Order of two Bloch levels at Γ in a face-centred cubic lattice with space group Fd3̄

A particle in the infinite continuum has H = −∇² + V, with

V = 1.5 C₁ + 0.6 C₂
C₁ = cos(2x + 2y) − cos(2x − 2y) + cyclic
C₂ = cos(5x + y + 3z) − cos(5x + y − 3z) + cos(5x − y + 3z) + cos(5x − y − 3z) + cyclic

Lengths are in units of a/2π and energies of (2πħ/a)²/2m, for a cube of side a. Reciprocal vectors G = (h, j, l) have integer entries that are all even or all odd, and |G|² = h² + j² + l².

At Bloch vector k = (0, 0, 0), sector A is even under (x, y, z) → (−y + π/2, −z + π/2, x), and odd under (−x, y + π/2, z + π/2). Sector B is even under (x + π/2, −y, z + π/2) and (−y + π/2, −z + π/2, x). Bound their lowest levels, E_A and E_B, and Δ = E_B − E_A. “+ cyclic” adds the two images, under x → y → z → x, of all the terms before it in its sum.

Bounds are rounded outwards (lower ones down, upper ones up), and each term in a sum's upper bound is rounded up. Percentages and bounds on Δ come from the printed numbers.

Term by term V ≥ −(1.5×6 + 0.6×12) = −16.2, and subdividing the cell proves V ≥ v = −14.1.

Sector A has symmetrized waves of kinetic energy 3, 4, 11, …, of which nine are needed.

function | kinetic energy t | mean square
f₁ = sin(x + y) cos z + cos(x − y) sin z | 3 | 1/2
f₂ = sin(3x + y + z) − sin(3x + y − z) − sin(3x − y + z) − sin(3x − y − z) + cyclic | 11 | 6
f₃ = sin(3x + 3y + z) + sin(3x + 3y − z) − sin(3x − 3y + z) + sin(3x − 3y − z) + cyclic | 19 | 6
f₄ = sin(4x + 2z) − sin(4x − 2z) + cyclic | 20 | 3
f₅ = sin 4x cos 2y cos 2z + cyclic | 24 | 3/8
f₆ = cos 4x cos 4y sin 2z + cyclic | 36 | 3/8
f₇ = sin 6x sin 2y sin 2z + cyclic | 44 | 3/8
f₈ = sin(6x + 4z) + sin(6x − 4z) + cyclic | 52 | 3
f₉ = cos 6x cos 2y sin 4z + cyclic | 56 | 3/8

C₁f₁ = −(3/2) f₁ + (1/2) f₂ + (1/4) f₃
C₂f₁ = −(1/2) f₄ − f₅ + f₆ − f₇ + (1/2) f₈ + f₉
Vf₁ = −2.25 f₁ + 0.75 f₂ + 0.375 f₃ − 0.3 f₄ − 0.6 f₅ + 0.6 f₆ − 0.6 f₇ + 0.3 f₈ + 0.6 f₉

So f₁ has energy θ = 3 − 2.25 = 0.75, and squared couplings (after normalization) w₂ = 0.75²×12 = 6.75, w₃ = 0.375²×12 = 1.6875, w₄ = 0.3²×6 = 0.54, w₅ = 0.6²×(3/4) = 0.27, w₆ = 0.6²×(3/4) = 0.27, w₇ = 0.6²×(3/4) = 0.27, w₈ = 0.3²×6 = 0.54 and w₉ = 0.6²×(3/4) = 0.27. W = V − v is nonnegative with mean 11.85 in f₁, so Cauchy–Schwarz gives W ≥ |Wf₁⟩⟨Wf₁|/⟨f₁, Wf₁⟩ (Aronszajn). This rank-one term lifts the lowest level of −∇² + v from −11.1 to at least E, for any E between that and the next level, −10.1, at which Σ w/(t + v − E) ≤ 11.85²/(E + 11.1) − 11.85. At E = −10.11 the left side is 6.75/7.01 + 1.6875/15.01 + 0.54/16.01 + 0.27/20.01 + 0.27/32.01 + 0.27/40.01 + 0.54/48.01 + 0.27/52.01 ≤ 0.963 + 0.113 + 0.034 + 0.014 + 0.009 + 0.007 + 0.012 + 0.006 = 1.158 and the right is at least 129.99, so E_A ≥ −10.11. V averages −2.25 in f₂, so f₁ + u f₂ has energy (0.75 + 18 u + 105 u²)/(1 + 12 u²), and u = −0.086 gives E_A ≤ −0.01.

Sector B starts at t = 0, 3, 8, …, of which three are needed.

function | t | mean square
g₁ = 1 | 0 | 1
g₂ = cos(2x + 2y) − cos(2x − 2y) + cyclic | 8 | 3
g₃ = cos(5x + y + 3z) − cos(5x + y − 3z) + cos(5x − y + 3z) + cos(5x − y − 3z) + cyclic | 35 | 6

C₁g₁ = g₂
C₂g₁ = g₃
Vg₁ = 1.5 g₂ + 0.6 g₃

Here θ = 0, and w₂ = 1.5²×3 = 6.75 and w₃ = 0.6²×6 = 2.16. Now W has mean 14.1, and E = −11.11 lies between −14.1 and −11.1. The sum is 6.75/5.01 + 2.16/32.01 ≤ 1.348 + 0.068 = 1.416, against 14.1²/2.99 − 14.1 ≥ 52.391, so E_B ≥ −11.11. V averages −3 in g₂, so g₁ + u g₂ has energy (9 u + 15 u²)/(1 + 3 u²), and u = −0.25 gives E_B ≤ −1.10.

So far −11.1 ≤ Δ ≤ 9.01, which leaves the order open. Now let P project on a sector's n functions of least kinetic energy, listed above or not. Ritz's upper bound ignores the rest. Schur's lower bound keeps the couplings to them, but lowers V to −14.1 among them. Aronszajn's lowers W = V + 14.1 ≥ 0 to WP(PWP)⁻¹PW, and also bounds the second level, which Temple's inequality needs.

sector | n | Ritz (upper) | Schur | Aronszajn | Temple | (upper − best lower)/splitting | time
A | 1 | 0.75 | −10.11 | −10.11 | no bound | 1246% | 4 ms
A | 3 | −0.01 | −3.71 | −3.18 | no bound | 364% | 4 ms
A | 7 | −0.29 | −0.50 | −0.48 | −9.31 | 22% | 5 ms
A | 16 | −0.400 | −0.432 | −0.431 | −2.662 | 3.6% | 6 ms
A | 38 | −0.42412 | −0.42489 | −0.42487 | −0.52079 | 0.086% | 9 ms
A | 84 | −0.4247818 | −0.4247844 | −0.4247843 | −0.4253900 | 0.00029% | 23 ms
B | 1 | 0.00 | −11.11 | −11.11 | no bound | 1274% | 4 ms
B | 3 | −1.10 | −4.50 | −4.00 | no bound | 333% | 4 ms
B | 7 | −1.15 | −1.40 | −1.38 | −5.57 | 26% | 5 ms
B | 16 | −1.287 | −1.299 | −1.299 | −1.760 | 1.4% | 5 ms
B | 37 | −1.29652 | −1.29673 | −1.29673 | −1.31364 | 0.024% | 9 ms
B | 82 | −1.2967024 | −1.2967041 | −1.2967041 | −1.2969336 | 0.00019% | 21 ms

Hence −0.8719223 ≤ Δ ≤ −0.8719181, and B is lower. Among all the levels at this k (uncertified), E_A is band 2 and E_B is band 1.

First-order perturbation theory gives Δ = −0.75. Second order gives 0.75 − 6.75/8 − 1.6875/16 − 0.54/17 − 0.27/21 − 0.27/33 − 0.27/41 − 0.54/49 − 0.27/53 ≈ −0.275 for A, which is provably too high, by about 17% of |Δ|. For B it gives 0 − 6.75/8 − 2.16/35 ≈ −0.905, which is provably too high, by about 45% of |Δ|.

Against E_A ≈ −0.4248, at n = 7 the Ritz value, −0.2924, is 0.1324 too high and the Schur bound, −0.4978, is 0.0730 too low. The omitted part of the state has mean kinetic energy 35 and mean potential −5 (uncertified), where the bound assumes −14.1. Giving every omitted function the least of their kinetic energies, 24, makes the Schur bound −0.7195, which multiplies its error by 4.0. Using the floor −16.2 instead makes the Schur bound −0.5274, which multiplies its error by 1.4.